A correlation in the Ising antiferromagnet on the triangular lattice with two types of bond

The infinite triangular lattice has a site at each integer (x,y). Sites that differ by (1,0) or (0,1) share a bond of type 1, and those that differ by (1,−1) share a bond of type 2. Each site has a spin + or −, and δᵢⱼ is 1 for equal spins and 0 otherwise. The Boltzmann weight has a factor (3/4)^δᵢⱼ for each bond of type 1 and (2/3)^δᵢⱼ for each bond of type 2. Up to a shift of the energy's zero, that is H = −ΣJσᵢσⱼ with βJ₁ = −0.144 and βJ₂ = −0.203. Bound ⟨δᵢⱼ⟩ on sites (0,0) and (0,1), averaged over the lattice's symmetries, in any periodic Gibbs state.

Bounds are rounded outwards (lower ones down, upper ones up), and the gaps between them come from the printed numbers.

Averaging over lattice symmetries and reversing all spins keeps a state Gibbs. In a Gibbs state any finite set of free sites has Boltzmann probabilities given its boundary (the Dobrushin–Lanford–Ruelle equations), but the boundary's distribution is unknown. So any quantity's average lies between its least and greatest conditional mean, and terms that average to zero by symmetry may be added to it first. The tables give these conditional means, with one boundary state for each distinct row of means, and in each ⟨X⟩ is the wanted average.

Let site 0 = (0,0) be free, with the boundary 1 = (1,0), 2 = (−1,0), 3 = (0,1), 4 = (0,−1), 5 = (1,−1), 6 = (−1,1). Take X = (δ₀₁ + δ₀₂ + δ₀₃ + δ₀₄)/4, Y = (δ₀₅ + δ₀₆)/2, V = (δ₁₃ + δ₂₄)/2 and W = (δ₁₅ + δ₂₆ + δ₃₆ + δ₄₅)/4. By symmetry ⟨Y⟩ = ⟨V⟩ and ⟨X⟩ = ⟨W⟩.
boundary | odds +:− | X | Y | V | W | X − (3/11)(Y − V) | X − (1/41)(Y − V) − (1/18)(X − W)
++++++ | 9:64 | 9/73 | 9/73 | 1 | 1 | 291/803 | 0.193
+++++− | 81:256 | 81/337 | 1/2 | 1 | 1/2 | 0.377 | 0.267
++++−− | 729:1024 | 0.416 | 0.584 | 1 | 0 | 0.529 | 0.403
+++−++ | 1:4 | 7/20 | 1/5 | 1/2 | 3/4 | 0.432 | 0.380
+++−+− | 9:16 | 43/100 | 1/2 | 1/2 | 1/4 | 0.430 | 0.420
+++−−+ | 9:16 | 43/100 | 1/2 | 1/2 | 3/4 | 0.430 | 0.448
+++−−− | 81:64 | 307/580 | 64/145 | 1/2 | 1/4 | 0.545 | 0.515
++−−++ | 4:9 | 1/2 | 4/13 | 0 | 1/2 | 0.416 | 0.492
++−−+− | 1:1 | 1/2 | 1/2 | 0 | 1/2 | 0.364 | 0.488
+−+−++ | 4:9 | 1/2 | 4/13 | 1 | 1/2 | 0.689 | 551/1066
+−+−+− | 1:1 | 1/2 | 1/2 | 1 | 1/2 | 0.636 | 0.512
+−−++− | 1:1 | 1/2 | 1/2 | 0 | 1 | 0.364 | 0.516
+−−+−+ | 1:1 | 1/2 | 1/2 | 0 | 0 | 0.364 | 0.460
X − (3/11)(Y − V) is least at ++++++, so ⟨X⟩ ≥ 291/803. X − (1/41)(Y − V) − (1/18)(X − W) is greatest at +−+−++, so ⟨X⟩ ≤ 551/1066.

Let sites 0 = (1,−1) and 1 = (0,0) be free, with the boundary 2 = (2,−1), 3 = (0,−1), 4 = (1,0), 5 = (1,−2), 6 = (2,−2), 7 = (−1,0), 8 = (0,1), 9 = (−1,1). Take X = (δ₀₂ + δ₀₅ + δ₁₇ + δ₁₈)/4 and Y = (δ₀₃ + δ₀₄ + δ₁₃ + δ₁₄ + δ₂₆ + δ₅₆ + δ₇₉ + δ₈₉)/8. By symmetry ⟨X⟩ = ⟨Y⟩.
boundary | odds ++:+−:−+:−− | X | Y | X − (1/4)(X − Y) | X − (2/9)(X − Y)
++++++++ | 729:5184:5184:16384 | 0.215 | 0.608 | 0.313 | 0.302
+++++++− | 6561:20736:46656:65536 | 0.289 | 0.394 | 0.315 | 0.312
++++++−+ | 81:324:576:1024 | 0.351 | 0.507 | 0.390 | 0.386
++++++−− | 729:1296:5184:4096 | 0.3396 | 0.5505 | 0.392 | 0.386
+++++−−+ | 36:81:256:256 | 227/629 | 0.413 | 0.374 | 0.372
+++++−−− | 81:81:576:256 | 0.251 | 401/568 | 0.365 | 0.352
++++−++− | 59049:186624:186624:262144 | 0.353771 | 0.176885 | 0.3095 | 0.314
++++−+−+ | 729:2916:2304:4096 | 0.431 | 0.291 | 0.396 | 0.400
++++−+−− | 6561:11664:20736:16384 | 0.415 | 0.331 | 0.394 | 0.396
++++−−−+ | 324:729:1024:1024 | 0.452 | 0.194 | 0.388 | 0.395
++++−−−− | 729:729:2304:1024 | 0.3355 | 0.4846 | 0.373 | 0.369
+++−++−+ | 9:36:36:64 | 1/2 | 47/116 | 0.476 | 0.479
+++−++−− | 81:144:324:256 | 1/2 | 41/92 | 0.486 | 0.488
+++−+−−+ | 4:9:16:16 | 19/36 | 37/120 | 0.473 | 0.479
+++−+−−− | 9:9:36:16 | 3/7 | 3/5 | 0.471 | 0.467
+++−−+−− | 729:1296:1296:1024 | 1/2 | 0.483 | 0.496 | 0.496
+++−−−−+ | 36:81:64:64 | 107/196 | 97/280 | 0.496 | 0.5016
+++−−−−− | 81:81:144:64 | 33/74 | 471/740 | 0.494 | 0.488
++−+++++ | 9:36:36:64 | 9/29 | 3/4 | 0.420 | 0.408
++−++++− | 81:144:324:256 | 9/23 | 1/2 | 0.418 | 0.415
++−+++−+ | 4:9:16:16 | 71/180 | 5/8 | 0.452 | 0.446
++−+++−− | 9:9:36:16 | 53/140 | 5/8 | 0.440 | 0.433
++−++−−+ | 64:81:256:144 | 37/109 | 1/2 | 0.380 | 0.375
++−++−−− | 16:9:64:16 | 5/21 | 3/4 | 0.366 | 0.352
++−+−++− | 729:1296:1296:1024 | 405/869 | 1/4 | 0.412 | 0.418
++−+−+−+ | 36:81:64:64 | 479/980 | 3/8 | 0.460 | 0.463
++−+−+−− | 81:81:144:64 | 347/740 | 3/8 | 0.445 | 0.448
++−+−−−+ | 576:729:1024:576 | 261/581 | 1/4 | 0.399 | 0.405
++−−++−+ | 4:9:9:9 | 1/2 | 1/2 | 0.500 | 0.500
+−−+++++ | 4:9:9:9 | 13/31 | 49/62 | 0.512 | 140/279
+−−+−++− | 9:9:9:4 | 18/31 | 13/62 | 0.488 | 0.498
X − (1/4)(X − Y) is least at ++++−++−, so ⟨X⟩ ≥ 0.3095. X − (2/9)(X − Y) is greatest at +−−+++++, so ⟨X⟩ ≤ 140/279.

Using every such identity gives a linear program for the boundary states' probabilities. Each row below adds one set of free sites, which replaces any that it contains. Gaps are relative to |⟨δᵢⱼ⟩ − 1/2|, the distance from random states, which is 0.0492 at the last row's midpoint.
region added | unknowns | ⟨δᵢⱼ⟩ ≥ | ⟨δᵢⱼ⟩ ≤ | gap | time
each single site | 14 | 0.363 | 0.516 | 311% | 0.01 s
(0,0), (0,1) | 72 | 0.421 | 0.476 | 112% | 0.02 s
(1,−1), (0,0) | 116 | 0.432 | 0.469 | 75% | 0.04 s
(0,0), (1,0), (0,1) | 136 | 0.437 | 0.469 | 65% | 0.04 s
(0,0), (0,1), (0,2) | 408 | 0.443 | 0.459 | 33% | 0.3 s
(0,0), (1,0), (0,1), (1,1) | 424 | 0.443 | 0.458 | 30% | 0.3 s
(0,0), (1,0), (0,1), (1,1), (0,2) | 1,024 | 0.444 | 0.457 | 26% | 4 s
(0,0), (1,0), (0,1), (1,1), (0,2), (1,2) | 1,056 | 0.4458 | 0.4556 | 20% | 7 s
(1,−1), (2,−1), (0,0), (1,0), (2,0), (0,1), (1,1) | 1,616 | 0.4482 | 0.4534 | 11% | 19 s

In row 6, the range is [0.410, 0.532] from one region and its own symmetries alone, the same with identities between single sites and [0.442, 0.459] with those between pairs. The largest shifts, in total variation, that each neighbour alone can cause in a site's distribution sum to as much as 4×0.1428 + 2×144/725 ≈ 0.968, so Dobrushin's criterion proves the Gibbs state unique. With the weight (3/4)^(δᵢⱼ) changed to w^(δᵢⱼ), row 6 gives [0.231, 0.363] at w = 2/5, [0.389, 0.421] at w = 3/5, [0.462, 0.477] at w = 5/6 and [0.476, 0.492] at w = 10/11.